Testing a local energy with a kink for a linear-plus-quartic potential on the line

(a) A particle on the line has H = −d²/dx² + V with V = 4x⁴ + |x|/4 (ħ²/2m = 1). E₀ is its lowest energy. It is claimed that ξ = exp(|x| − 13x²/8) has Hξ/ξ ≥ C = 9/4 for x ≠ 0, and hence that E₀ ≥ C. Check the argument and its conclusion.
(b) As in (a), with V = 4x⁴ + 2|x|, ξ = exp(|x| − 9x²/5) and C = 13/5.

Bounds are rounded outwards (lower ones down, upper ones up). Gaps and percentages come from the rounded numbers as printed.

(a) The ground state has no node, so work among even states. By symmetry all formulas are written for x > 0.

With W = −ξ′/ξ = 13x/4 − 1 and U = V + W′ − W²,
  W′ = 13/4 and W² = 169x²/16 − 13x/2 + 1
  U = 4x⁴ − 169x²/16 + 27x/4 + 9/4
  U − 9/4 = 4x⁴ − 169x²/16 + 27x/4 = 4x²(x − 1)² + 8x(x − 233/256)² + 1007x/8192 ≥ 0
so the premise is right. But W jumps from 1 to −1 at the origin, which adds −2δ(x) to U. The argument proves only H + 2δ(x) ≥ 9/4.

The state ψ = e^(−a²x²/2) has ⟨xⁿ⁺²⟩/⟨xⁿ⟩ = (n + 1)/(2a²) and ⟨x⟩ = 1/(√π·a), and kinetic energy a²/2. So ⟨H⟩ = a²/2 + 3/a⁴ + 1/(4√π·a), which has a minimum near a = 1.52, and a = 3/2 gives E₀ ≤ 9/8 + 16/27 + 1/(6√π) < 1.812. That is less than C, so the conclusion is false.

A valid lower bound. For real W(x), integrating ‖ψ′ + Wψ‖² by parts gives H = A†A + U, with A = d/dx + W and U = V + W′ − W² (W(0) = 0 leaves no boundary term). As A†A ≥ 0, E₀ ≥ inf U, and a number lies under U if the difference can be written with no negative term. With W = bx² + ax, U = (4 − b²)x⁴ − 2abx³ − a²x² + (2b + 1/4)x + a, and inf U is largest near a = 1.59 and b = 0.630. For W = 2x²/3 + 19x/12,
  W′ = 4x/3 + 19/12 and W² = 4x⁴/9 + 19x³/9 + 361x²/144
  U = 32x⁴/9 − 19x³/9 − 361x²/144 + 19x/12 + 19/12
  U − 19/12 = 32x⁴/9 − 19x³/9 − 361x²/144 + 19x/12 = (32/9)x²(x − 3/4)² + (29/9)x(x − 7/10)² + x²/240 + x/225 ≥ 0
so E₀ ≥ 19/12 > 1.583.

So 1.583 ≤ E₀ ≤ 1.812, a gap of 13% of the zero-point energy. Numerically (uncertified) E₀ ≈ 1.7795. On the same scale the lower bound misses it by 11%, and the upper by 1.8%. C = 2.25 lies above the numerical E₀ by 26% of that scale.

(b) With W = −ξ′/ξ = 18x/5 − 1 and U = V + W′ − W²,
  W′ = 18/5 and W² = 324x²/25 − 36x/5 + 1
  U = 4x⁴ − 324x²/25 + 46x/5 + 13/5
  U − 13/5 = 4x⁴ − 324x²/25 + 46x/5 = 4x²(x − 1)² + 8x(x − 53/50)² + 132x/625 ≥ 0
so the premise is right. But W jumps from 1 to −1 at the origin, which adds −2δ(x) to U. The argument proves only H + 2δ(x) ≥ 13/5.

The state ψ = e^(−a²x²/2) has ⟨xⁿ⁺²⟩/⟨xⁿ⟩ = (n + 1)/(2a²) and ⟨x⟩ = 1/(√π·a), and kinetic energy a²/2. So ⟨H⟩ = a²/2 + 3/a⁴ + 2/(√π·a), which has a minimum near a = 1.60, and a = 5/3 gives E₀ ≤ 25/18 + 243/625 + 6/(5√π) < 2.455. That is less than C, so the conclusion is false.

A valid lower bound. With W = ax, U = 4x⁴ − a²x² + 2x + a, and inf U is largest near a = 2.18. For W = 11x/5,
  W′ = 11/5 and W² = 121x²/25
  U = 4x⁴ − 121x²/25 + 2x + 11/5
  U − 43/20 = 4x⁴ − 121x²/25 + 2x + 1/20 = (x − 13/20)²(4x² + 26x/5 + 47/500) + (17/125)(x − 11/40)² ≥ 0
so E₀ ≥ 43/20 = 2.15.

So 2.150 ≤ E₀ ≤ 2.455, a gap of 13% of the zero-point energy. Numerically (uncertified) E₀ ≈ 2.4294. On the same scale the lower bound misses it by 12%, and the upper by 1.1%. C = 2.6 lies above the numerical E₀ by 7.0% of that scale.